Linear H₄³⁺ along a magnetic field of 4.7e9 T

Nuclei of charges 1, 1, 1 and 1 are fixed on the z axis at −0.12, −0.04, 0.04 and 0.12, at distances r₁, r₂, r₃ and r₄ from the electron. In atomic units the nonrelativistic electron has H = ½(p + A)² − 10000 − 1/r₁ − 1/r₂ − 1/r₃ − 1/r₄, with A = 10000(−y, x, 0), so B = 20000, and the lowest Landau level is at 0. In the 3D continuum, enclose E, the second level with L_z = −3.

Bounds, including those on constants and percentages, are rounded outwards (lower ones down, upper ones up), as are the least and greatest depths. Gaps and percentages come from the printed numbers.

The Landau level n costs 20000n. Let Vₙ(z) be the attraction's element between levels 0 and n. A unit charge at the origin has V₀ = 100·[(15 − 18ζ² + 12ζ⁴ − 8ζ⁶)g + 30ζ − 16ζ³ + 8ζ⁵]/48, with ζ = 100·|z| and g = √π exp(ζ²) erfc ζ. That peaks at (5/16)√(10000π) ≤ 55.4, where (Vₙ/V₀)² = 1/16, 9/640 and 5/1024 for n = 1, 2, 3, and falls as 1/|z| − 0.0002/|z|³. On n ≥ 1, a computed matrix norm gives 1/r ≤ 0.43n√B, so the attraction uses at most 4·0.43/√20000 ≤ 0.013 of those levels' cost. Completing the square on them puts E between the second levels of the 1D wells V₀ (of all the nuclei) and
  W = V₀ + Y/0.987,  Y = Σ Vₙχₙ over all n ≥ 1.
Freezing z gives χₙ = Vₙ/(20000n), and Schur's test allows the smoothed χₙ = (20000n + ½p_z²)⁻¹Vₙ. The table's Y is summed from unrounded Vₙ.
z | axial attraction | V₀ | V₁ | V₂ | frozen Y | smoothed Y
0 | 66.7 | 61.3 | 2.23 | 0.22 | 2.5e-4 | 2.8e-4
0.04 | ∞ | 85.9 | 14.2 | 6.6 | 0.012 | 0.010
0.08 | 63.3 | 58.1 | 2.19 | 0.22 | 2.4e-4 | 2.7e-4
0.12 | ∞ | 77.9 | 14.1 | 6.6 | 0.011 | 0.0097
0.125 | 222 | 74.4 | 12.3 | 5.3 | 0.0084 | 0.0076
0.13 | 121 | 68.1 | 9.00 | 3.2 | 0.0044 | 0.0043
0.14 | 69.4 | 55.3 | 4.24 | 0.96 | 9.2e-4 | 0.0010
0.16 | 41.9 | 39.2 | 1.13 | 0.11 | 6.4e-5 | 7.2e-5
0.22 | 22.3 | 22.1 | 0.118 | 0.0022 | 7.0e-7 | 7.1e-7
0.52 | 7.93 | 7.92 | 0.00341 | 3.9e-6 | 5.8e-10 | 5.8e-10

The nodes of u″ = −q²u, q² = 2(depth + ε), count the levels below ε. Take ε = −18.9 with the frozen W's greatest depth in each step, and ε = −9.3 with V₀'s least. Start from u(0) = 0, by symmetry, and carry q and u′/u unrounded.
z | greatest | q | final u′/u | least | q | final u′/u
0 to 0.06 | 85.9 | 11.6 | 13.9 | 61.3 | 10.2 | 14.5
0.06 to 0.1 | 67.3 | 9.84 | 6.18 | 57.9 | 9.86 | 6.46
0.1 to 0.12 | 78 | 10.9 | 3.36 | 63.5 | 10.4 | 3.77
0.12 to 0.13 | 77.9 | 10.9 | 2.10 | 68 | 10.8 | 2.50
0.13 to 0.15 | 68.2 | 9.93 | 0.102 | 45.7 | 8.53 | 0.977
0.15 to 0.17 | 45.9 | 7.35 | −0.984 | 34.3 | 7.07 | −0.0289
0.17 to 0.2 | 34.4 | 5.57 | −1.98 | 25.5 | 5.69 | −1.01
0.2 to 0.23 | 25.7 | 3.69 | −2.54 | 20.7 | 4.77 | −1.75
0.23 to 0.3 | 20.8 | 1.95 | −3.42 | 14.6 | 3.26 | −2.87
0.3 to 0.41 | 14.7 | 2.90i | −3.98 | 10.2 | 1.34 | −4.49
Beyond 0.41 the depths 10.3 and 0 add a node if u′/u < −4.15 and −4.31. With 0 and 1 nodes in z > 0, −18.9 ≤ E ≤ −9.3.

With fine steps, and χ₁ to χ_N smoothed and used in the trial f(z)(|0⟩ + Σχₙ|n⟩):
N | lower | upper | gap/binding | seconds
0 | −14.2072 | −14.2048 | 0.017% | 0.9
1 | −14.2071 | −14.2055 | 0.011% | 0.9
3 | −14.2071 | −14.2055 | 0.011% | 0.9
10 | −14.2071 | −14.2056 | 0.011% | 0.9
Relative gaps use the electron's binding energy at the best upper bound, 14.2056, or about 387 eV. The adiabatic approximation, which keeps V₀ alone, has its level between −14.2063 and −14.2048. So the fine steps account for a gap of at most 0.011%, and that approximation misses at most 0.017% of the binding.

The adiabatic state has ⟨V₀⟩ ≈ 30.8 and √⟨z²⟩ ≈ 0.292 (uncertified), and rms distance from the axis √(8/20000) ≈ 0.0200.

At spacing R the nuclei repel with (13/3)/R:
R | E from | to | total from | to
0.02 | −8.116 | −8.114 | 208.550 | 208.553
0.04 | −9.459 | −9.457 | 98.874 | 98.877
0.06 | −11.689 | −11.687 | 60.533 | 60.536
0.08 | −14.208 | −14.205 | 39.958 | 39.962
0.12 | −17.939 | −17.937 | 18.172 | 18.175
0.16 | −19.541 | −19.538 | 7.542 | 7.546
0.32 | −18.519 | −18.517 | −4.978 | −4.975
These points don't bracket a minimum. A lone H with L_z = −3 has its lowest level between −10.500 and −10.498, below every total here.